Zero-point energy of ¹³⁰Te¹⁶O⁻ from local energies

The ²Π state of ¹³⁰Te¹⁶O⁻, not rotating and with electron spin ignored, is modelled in cm⁻¹ on the whole line by

H = −3.835 d²/dx² + V, V = 29170y² + 1300y⁴, y = 1 − e⁻ˣ < 1.

Here x = 1.8(r − 1.905) for a bond length r in Å, and the reduced mass 14.241 u gives the kinetic coefficient K = 3.835. V was fitted to B3LYP/def2-TZVPPD energies from 1.70 to 2.25 Å (rms error 2 cm⁻¹ about its unrounded minimum) and made to keep a single well outside that range; the rounded numbers define H.

Enclose the lowest eigenvalue E₀, and test the spectroscopic formulas for ¹³⁰Te¹⁶O⁻ against it. All claims are about this model, not about experiment.

Bounds, including any figure marked "at least", are rounded outwards (lower ones down, upper ones up). Slacks and percentages come from the printed numbers.

Expanding, V = 29170(x² − x³ + 0.6279x⁴ + …). Perturbation theory then gives levels Y₀₀ + ωₑ(v + ½) − ωₑxₑ(v + ½)², with ωₑ = 2√(3.835·29170) = 668.930340, ωₑxₑ = 3.578632 and Dunham's constant Y₀₀ = 0.064092.

A Morse curve D(y − η)² has levels (2v + 1)√(KD)(1 − η) − K(v + ½)². With D = 29180 and η = 0, V minus that curve is about −10y² + 1300y⁴, which is at least −0.02 (lowest at y = −0.062). So

E₀ ≥ √(3.835·29180) − 3.835/4 − 0.02 ≥ 333.543.

For A = d/dx + W(y), H = K A†A + U with U = V − KW² + K(1 − y)dW/dy, so E₀ ≥ min U. A linear W repeats the Morse comparison. A term wy² in W keeps U bounded below for |w| < √(1300/3.835) = 18.4. Take

W = −0.5 + 87.236y,
U ≈ 333.5913 − 14.81y² + 1300y⁴.

U has minima 333.5491 at y = −0.075 and 333.5491 at y = 0.075, so E₀ ≥ 333.549. That removes 6.6% of the Morse bound's slack. It is still 0.085 under the best upper bound below, 333.6339991. In an uncertified grid solution the discarded K⟨A†A⟩ accounts for 6.1×10⁻⁵ cm⁻¹, and the rest is the mean of U above the bound.

From above, take φ = exp(−86.8x − 87.3e⁻ˣ). Integrating by parts, 174.6⟨yⁿ⁺¹⟩ = (1 − n)⟨yⁿ⟩ + n⟨yⁿ⁻¹⟩, so ⟨y⟩ = 0.005727, ⟨y²⟩ = 0.005727376861, ⟨y³⟩ = 3.280×10⁻⁵ and ⟨y⁴⟩ = 9.803279×10⁻⁵. The kinetic energy is 3.835·86.8/2, and

E₀ ≤ ⟨H⟩ ≈ 166.4390000 + 167.0675830 + 0.1274426, at most 333.634026.

The local energy Hφ/φ ≈ 333.837 − 57.65y² + 1300y⁴ has variance σ² = 0.058934. Also V ≥ 29200y² − 1, which puts E₁ above 994.2. Temple's inequality, E₀ ≥ ⟨H⟩ − σ²/(E₁ − ⟨H⟩), then lowers ⟨H⟩ by 0.058934/(994.2 − 333.634026) ≈ 0.0000892, to E₀ ≥ 333.633936.

Now multiply φ by a polynomial F(y). Any positive ψ gives Barta's bound E₀ ≥ min Hψ/ψ, which is the factorization with W = −ψ′/ψ; a linear program chooses F for it. Temple's bound uses the F of lowest energy (Ritz's). Each slack is the distance below 333.6339991, relative to the anharmonic shift |E₀ − ωₑ/2| = 0.831.

degree ≤ | Barta | slack | Temple | slack | Ritz (upper) | time
0 | 333.19 | 53% | 333.633936 | 0.0076% | 333.634026 | 100 ms
2 | 333.546 | 11% | 333.633940 | 0.0071% | 333.634017 | 300 ms
4 | 333.551 | 10% | 333.6339976 | 0.00018% | 333.6339994 | 400 ms
6 | 333.6326 | 0.17% | 333.6339990 | 1.2×10⁻⁵% | 333.6339991 | 600 ms
8 | 333.633931 | 0.0082% | 333.6339990 | 1.2×10⁻⁵% | 333.6339991 | 1.2 s

Barta's certificate for degree ≤ 4 is F = 1 + 0.0002y + 0.032y² + 0.033y³ + 0.004y⁴. Its local energy dips to 333.5527 at y = −0.080 and 333.5518 at y = 0.071, while φ has an rms width of 0.075 in y. Sturm's theorem shows that neither F nor (H − 333.551)(Fφ)/φ has a root with y ≤ 1.

No Barta bound in the table passes Temple's for φ alone. For ¹³⁰Te¹⁶O⁻ the best enclosure is 333.6339990 ≤ E₀ ≤ 333.6339991 cm⁻¹. Hence ωₑ/2 = 334.465 is too high by at least 0.83, ωₑ/2 − ωₑxₑ/4 = 333.5705 is too low by at least 0.063 and ωₑ/2 − ωₑxₑ/4 + Y₀₀ = 333.634604 is too high by at least 0.00060.

Gaps and ratios use the printed bounds unless stated. Intermediate decimals and uncertified values are each rounded from full precision. The final lower bound is the table's at degree 6, and the worked certificates are lower rungs.